TM gap above band 3 of a hexagonal photonic crystal of round rods, with plane group p3

Light in the plane of an infinite crystal obeys −∇²E = (2πν)² εE, for the field perpendicular to the plane, where ν is 1 over the vacuum wavelength. The cell is spanned by two unit vectors 120° apart. With centres in fractional coordinates, ε = 12 in discs of radius 0.13 centred at (0.35, 0.05), (0.7, 0.65) and (0.95, 0.3); and ε = 1 elsewhere. Bound max ν₃(k) and min ν₄(k) over the Brillouin zone.

Bounds, including that on |k|, are rounded outwards (lower ones down, upper ones up). So are the percentages that bound gap/midgap, which come from the printed bounds on ν.

Wave vectors are listed in the reciprocal basis, so exp(2πi G·r) is periodic for integers G = (h, j), and |G|² = (4/3)[h² + hj + j²]. The discs fill f = 3×π×0.13²/(√3/2) ≈ 0.1839 of the cell. So ε has mean 3.023 and Fourier coefficients 11 × f F S, where F = 2J₁(x)/x at x = 2π|G| × radius, and S is the mean of exp(−2πi G·r) over the centres. These are the first few, with each entry calculated from unrounded values:

G | G² | x | F | S | coefficient
(1, 0) | 4/3 | 0.94 | 0.893 | 0.018 + 0.150i | 0.033 + 0.272i
(1, 1) | 4 | 1.63 | 0.702 | −0.466 − 0.799i | −0.661 − 1.134i
(2, 0) | 16/3 | 1.89 | 0.616 | −0.103 + 0.317i | −0.128 + 0.395i
(1, 2) | 28/3 | 2.50 | 0.399 | −0.301 | −0.243
(2, 1) | 28/3 | 2.50 | 0.399 | 0.420 − 0.087i | 0.339 − 0.070i
(3, 0) | 12 | 2.83 | 0.283 | 0.783 − 0.029i | 0.447 − 0.017i
(2, 2) | 16 | 3.27 | 0.143 | −0.333 + 0.634i | −0.097 + 0.184i

Write [g] for a function's matrix in the kept plane waves. Ritz's method, with [ε], gives upper bounds. By Cauchy–Schwarz, multiplication by a positive g is at least the operator that is [1/g]⁻¹ on those waves and 0 on the rest. Apply that to g = c − ε, with a constant c > 12. The omitted waves then decouple and see ε = c. So replacing [ε] by c − [1/g]⁻¹ gives lower bounds, so long as each omitted wave has |k + G|² ≥ cν².

Symmetry and time reversal leave 1/6 of the zone, a triangle with corners Γ = (0, 0), K′ = (2/3, −1/3) and K = (1/3, 1/3). There |k| ≤ 0.667, so c = (least omitted |G| − 0.667)²/0.8², rounded down, serves up to ν = 0.8. Where a coarse search puts the edges:

waves | next G² | c | ν₃ at Γ | ν₄ at M = (1/2, 0) | time
13 | 16/3 | 4.21 | ≤ 0.477, no lower bound | ≤ 0.781, no lower bound | 4 ms
43 | 52/3 | 19.1 | [0.429, 0.449] | [0.647, 0.719] | 11 ms
121 | 48 | 61.2 | [0.4447, 0.4478] | [0.6952, 0.7023] | 64 ms
349 | 388/3 | 179 | [0.44698, 0.44748] | [0.6998, 0.7012] | 0.99 s

With 349 waves, the symmetry points and corners have:

k | vacuum ν² | ν₃ | ν₄
Γ | 0, 4/3 (×6) | [0.446, 0.448] | [0.744, 0.747]
M = (1/2, 0) | 1/3 (×2), 1 (×2) | [0.426, 0.428] | [0.699, 0.702]
K′ | 4/9 (×3), 16/9 (×3) | [0.368, 0.369] | [0.727, 0.729]

The quadratic form is convex in k. So on a triangle, the top Ritz value in the centre's three lowest states is greatest at a corner, and bounds ν₃ from above. Five triangles give ν₃ ≤ 0.4684:

corners | its ν there
Γ, (1/3, −1/6), (1/6, 1/6) | 0.4684, 0.4432, 0.4432
(1/6, 1/6), (1/3, −1/6), (1/3, 1/12) | 0.4359, 0.4502, 0.4287
(1/6, 1/6), (1/3, 1/12), K | 0.4317, 0.4336, 0.3791
(1/3, −1/6), (1/2, 0), K | 0.4641, 0.4308, 0.4177
(1/3, −1/6), K′, (1/2, 0) | 0.4379, 0.3806, 0.4498

For ν₄, take the lower-bound form, replace it by its tangent in k at the centre, and add a large penalty, of rank three, on its own three lowest states there. The least eigenvalue is then at most ν₄², and concave in k, so it's least at a corner. Five triangles give ν₄ ≥ 0.6783:

corners | its ν there
Γ, (1/3, −1/6), (1/6, 1/6) | 0.7318, 0.7067, 0.7068
(1/6, 1/6), (1/3, −1/6), (1/3, 1/12) | 0.7151, 0.7032, 0.7032
(1/6, 1/6), (1/3, 1/12), K | 0.7175, 0.7009, 0.7128
(1/3, −1/6), (1/2, 0), K | 0.6854, 0.6948, 0.6852
(1/3, −1/6), K′, (1/2, 0) | 0.7116, 0.7131, 0.6783

Now bisect the worst cell repeatedly, each half keeping its parent's bound if that is better.

triangles | max ν₃ ≤ | min ν₄ ≥ | gap/midgap ≥ | time
1 + 1 | 0.5260 | 0.6489 | 20.9% | 0.4 s
5 + 5 | 0.4684 | 0.6783 | 36.6% | 2.4 s
20 + 20 | 0.4478 | 0.6971 | 43.5% | 9.5 s
80 + 80 | 0.4475 | 0.6998 | 43.9% | 36 s

So 0.4475 < ν < 0.6998 has no TM mode. Conversely ν₃ ≥ 0.44698 at Γ and ν₄ ≤ 0.7012 at M = (1/2, 0), which encloses both edges and limits the ratio to 44.3%. Before rounding, the cutoff's uncertainty in those two levels makes up nearly all of the enclosures' combined width. Those two Ritz states hold 95% and 67% of their electric energy where ε = 12.

TE modes fill this gap: band 1 runs from 0 at Γ to above 0.53 at K′ and band 2 runs from below 0.496 at M = (1/2, 0) to above 0.77 at Γ.

With 151 waves and other sizes:

radius | max ν₃ | min ν₄
0.115 | [0.474, 0.479] | [0.759, 0.770]
0.125 | [0.453, 0.458] | [0.714, 0.725]
0.135 | [0.436, 0.439] | [0.671, 0.681]
0.145 | [0.420, 0.425] | [0.631, 0.640]

Raising ε anywhere lowers every frequency, so 0.479 < ν < 0.631 stays free of TM modes even if each radius errs independently by up to 0.015.